Free energy of the spin-1 Ising antiferromagnet in a field on the bow-tie lattice

The infinite bow-tie lattice has sites A and B in each cell (x,y). The bonds are A–A(1,0), A–B, A–B(−1,0), A–B(0,−1), A–B(−1,−1) and their translates, where a bare letter means cell 0. Each site has a spin σ = +1, 0 or −1. The Boltzmann weight has a factor (2/3)^(σᵢσⱼ) for each bond and (5/2)^σᵢ for each site. Z sums these weights on a box of N sites with free boundaries. Bound p = lim (ln Z)/N, which is −βf per site.

Bounds are rounded outwards (lower ones down, upper ones up). Gaps and percentages come from the printed numbers.

Give the states +, 0, − independent probabilities (5/14, 9/28, 9/28) on A; (12/19, 5/19, 2/19) on B. By Gibbs–Bogoliubov, p is at least any state's entropy plus its mean log weight, here 0.98794 + 0.03823 ln(2/3) + 0.28102 ln(5/2), so p ≥ 1.2299.

Order the sites by y, then x, then letter, and write the weight as a product of one factor W per site, which depends on that site and on a few earlier ones, its shield. Summing over the last site turns its W into a number R(shield), and so on backwards, so each site multiplies Z by between min R and max R. Moving a positive factor from some sites in one W to their translates in another leaves p unchanged, and can make R more even. Each site is numbered 0, and its shield 1, 2, … is the first k of its list, but always includes those before the semicolon, with which it interacts.
A: B(−1,0), A(−1,0), B(0,−1), B(−1,−1); B(1,−1), B(2,−1), B(3,−1)
B: A; B(−1,0), B(1,−1), B(0,−1), B(2,−1), B(−2,0), B(3,−1)

With nothing moved, only the sites that interact with site 0 matter.
A: W = (2/3)^(σ₀σ₁ + σ₀σ₂ + σ₀σ₃ + σ₀σ₄) · (5/2)^σ₀. The 81 sums run from R(+++−) = 1.111 + 1 + 0.900 = 3.011 to R(−−−−) = 12.66 + 1 + 0.08 = 13.74.
B: W = (2/3)^(σ₀σ₁) · (5/2)^σ₀, so R(+) = 5/3 + 1 + 3/5 = 49/15, R(0) = 5/2 + 1 + 2/5 = 39/10, R(−) = 15/4 + 1 + 4/15 = 301/60.
Hence, rounding outwards, 3.011 × 49/15 ≤ e^(2p) ≤ 13.74 × 301/60, and 1.143 ≤ p ≤ 2.117.

At k = 1, move factors from 2,4 of A to 0,3 of A; 1,2 of A to 0,1 of B; 2 of A to 0 of A; 1 of A to 0 of B; 4 of A to 0 of B and 1 of B to 0 of A.
A: W = (2/3)^(σ₀σ₁ + σ₀σ₂ + σ₀σ₃ + σ₀σ₄) · (5/2)^σ₀ · (8/7)^(−σ₀ + σ₀σ₃ − σ₂σ₄) · (11/12)^(σ₁σ₂) · (8/9)^(σ₀ − σ₂) · (6/5)^σ₁ · (7/6)^σ₄. The 81 sums run from R(−0+0) = 1.852 + 0.833 + 0.375 = 3.060 to R(+−−+) = 2.6397 + 1.5515 + 0.9119 ≈ 5.103.
B: W = (2/3)^(σ₀σ₁) · (5/2)^σ₀ · (12/11)^(σ₀σ₁) · (5/6)^σ₀ · (6/7)^σ₀ · (8/7)^σ₁, so R(+) = 1.484 + 1.143 + 0.880 = 3.507, R(0) = 1.786 + 1 + 0.560 = 3.346, R(−) = 2.1484 + 0.8750 + 0.3564 ≈ 3.380.
Hence, rounding outwards, 3.060 × 3.345 ≤ e^(2p) ≤ 5.104 × 3.508, and 1.162 ≤ p ≤ 1.443.

Next, arbitrary moved factors are optimized for each side separately, the lower one by a local search. The upper bound is then the Markov entropy decomposition, which replaces the entropy per site by that of a site given its shield. Gaps are relative to Δ = p − 1.0986, the gain over uniformly random states, which is 0.196 at the midpoint of the best bounds.
k | shield states | p ≥ | p ≤ | gap/Δ | time
1 | 84 | 1.253 | 1.351 | 50% | 0.2 s
2 | 90 | 1.255 | 1.342 | 44% | 0.2 s
3 | 108 | 1.262 | 1.330 | 35% | 0.2 s
4 | 162 | 1.278 | 1.311 | 17% | 0.3 s
5 | 486 | 1.2894 | 1.2986 | 4.7% | 0.7 s
6 | 1,458 | 1.2927 | 1.2959 | 1.6% | 3 s
7 | 4,374 | 1.2931 | 1.2955 | 1.2% | 27 s

Adding B(1,−1) for A and B(2,−1) for B at k = 5 divides the gap by 3.6, while adding B(−1,0) for B at k = 2 removes 11% of it. The Bethe approximation, 1.3087, lies 6.7% of Δ above the best upper bound. At k = 5, the upper bound is 2.117 with nothing moved, 1.4711 with one-site factors, 1.3014 with pairs, 1.2988 with triples and 1.2986 with four-site factors, as with all factors.

The local distribution that attains the k = 7 upper bound has, uncertified, ⟨σᵢσⱼ⟩ = −0.096 and ⟨σᵢ⟩ = 0.249, against 0.015 and 0.281 in the product state. With the weight (5/2)^(σᵢ) changed to w^(σᵢ), w = 25/11 gives p ≤ 1.2730 and w = 11/4 gives p ≤ 1.3205. As p is convex in ln w, with slope ⟨σᵢ⟩, chords to p ≥ 1.2931 prove 0.210 ≤ ⟨σᵢ⟩ ≤ 0.288, averaged over sites.